Sums of squares for a spin-½ chain with XXX, XZX and Z terms

Each site n ∈ ℤ has a spin ½, with Pauli matrices Xₙ, Yₙ, Zₙ, and

H = Σₙ [XₙXₙ₊₁Xₙ₊₂ − XₙZₙ₊₁Xₙ₊₂ − Zₙ].

Bound the ground-state energy per site, e, by writing H as a constant plus squares.

Bounds are rounded outwards (lower ones down, upper ones up), but values after ≈ are rounded to the nearest. Gaps come from the printed numbers, unless stated otherwise.

Term by term, e ≥ −3. Anticommuting terms do better: (X₁X₂X₃ − X₁Z₂X₃ − Z₁)² = 3, so e ≥ −√3 ≥ −1.733.

A square A†A has a nonnegative mean, and a Pauli string's lies in [−1, 1]. Write ≃ for equality once summed over translates.
A = 5 + iY₁ − 3Z₂ + 3X₁X₂X₃ − 3X₂Z₃X₄ has A†A = 53 − 30Z₂ + 30X₁X₂X₃ − 6Z₁X₂X₃ − 30X₂Z₃X₄ ≃ 53 − 30Z₁ + 30X₁X₂X₃ − 30X₁Z₂X₃ − 6Z₁X₂X₃.
B = 8 − 4iY₂ − 5Z₃ + 2iY₂Z₃ − 6X₁Z₂X₃ + 3X₂X₃X₄ has B†B = 154 − 96Z₃ + 48X₁X₂X₃ − 96X₁Z₂X₃ + 48X₂X₃X₄ + 24Z₂X₃X₄ ≃ 154 − 96Z₁ + 96X₁X₂X₃ − 96X₁Z₂X₃ + 24Z₁X₂X₃.
The summand of H is then ≃ (1/54) A†A + (1/216) B†B − 61/36, so e ≥ −61/36 ≈ −1.6944.

Matrix-product states of bond dimension χ give e ≤ −1.5563 (χ = 2) and −1.5588 (χ = 4 to 32). From its unrounded means, the best has ⟨A†A⟩ = 4.05 and ⟨B†B⟩ = 13.1. With their weights these contribute 0.075 + 0.061 = 0.136, which up to rounding is its excess over −61/36. The best product state found has −1.5248, which puts the correlation energy at about 0.0340. Gaps to −1.5588 below are fractions of that.

A semidefinite program finds the best squares built from all strings, of limited length, in a window of sites, with leftover terms of H bounded by their size:

most factors | most sites spanned | window | strings | e ≥ | gap | time
1 | 1 | 4 | 13 | −3 | 42× | 0.02 s
1 | 1 | 12 | 37 | −3 | 42× | 0.03 s
2 | 2 | 4 | 40 | −1.625 | 195% | 0.03 s
2 | 2 | 10 | 112 | −1.575 | 48% | 0.4 s
2 | 3 | 6 | 100 | −1.5683 | 28% | 0.3 s
3 | 3 | 4 | 112 | −1.625 | 195% | 0.2 s
3 | 3 | 6 | 208 | −1.5680 | 27% | 3 s
2 | 3 | 10 | 184 | −1.5607 | 5.6% | 3 s

So −1.5607 ≤ e ≤ −1.5588. The lower bound comes from the row (2, 3, 10), by a separate certificate that is not printed. The row (2, 3, 6) falls from −1.5683 to −1.572 when the squares may not use Xₙ anywhere, −1.5688 without Yₙ, −1.5688 without XₙXₙ₊₁, −1.5687 without XₙYₙ₊₁ and −1.5687 without YₙXₙ₊₁. Dropping ZₙXₙ₊₁, XₙZₙ₊₁ or XₙXₙ₊₂ alone widens its unrounded gap by under 2%. Other strings, which it uses no more than these, were not tested.

uncertified mean | best row's optimum | trial state
XₙXₙ₊₁Xₙ₊₂ | −0.592 | −0.601
XₙZₙ₊₁Xₙ₊₂ | 0.486 | 0.479
Zₙ | 0.483 | 0.479
ZₙXₙ₊₁Xₙ₊₂ | 0.352 | 0.363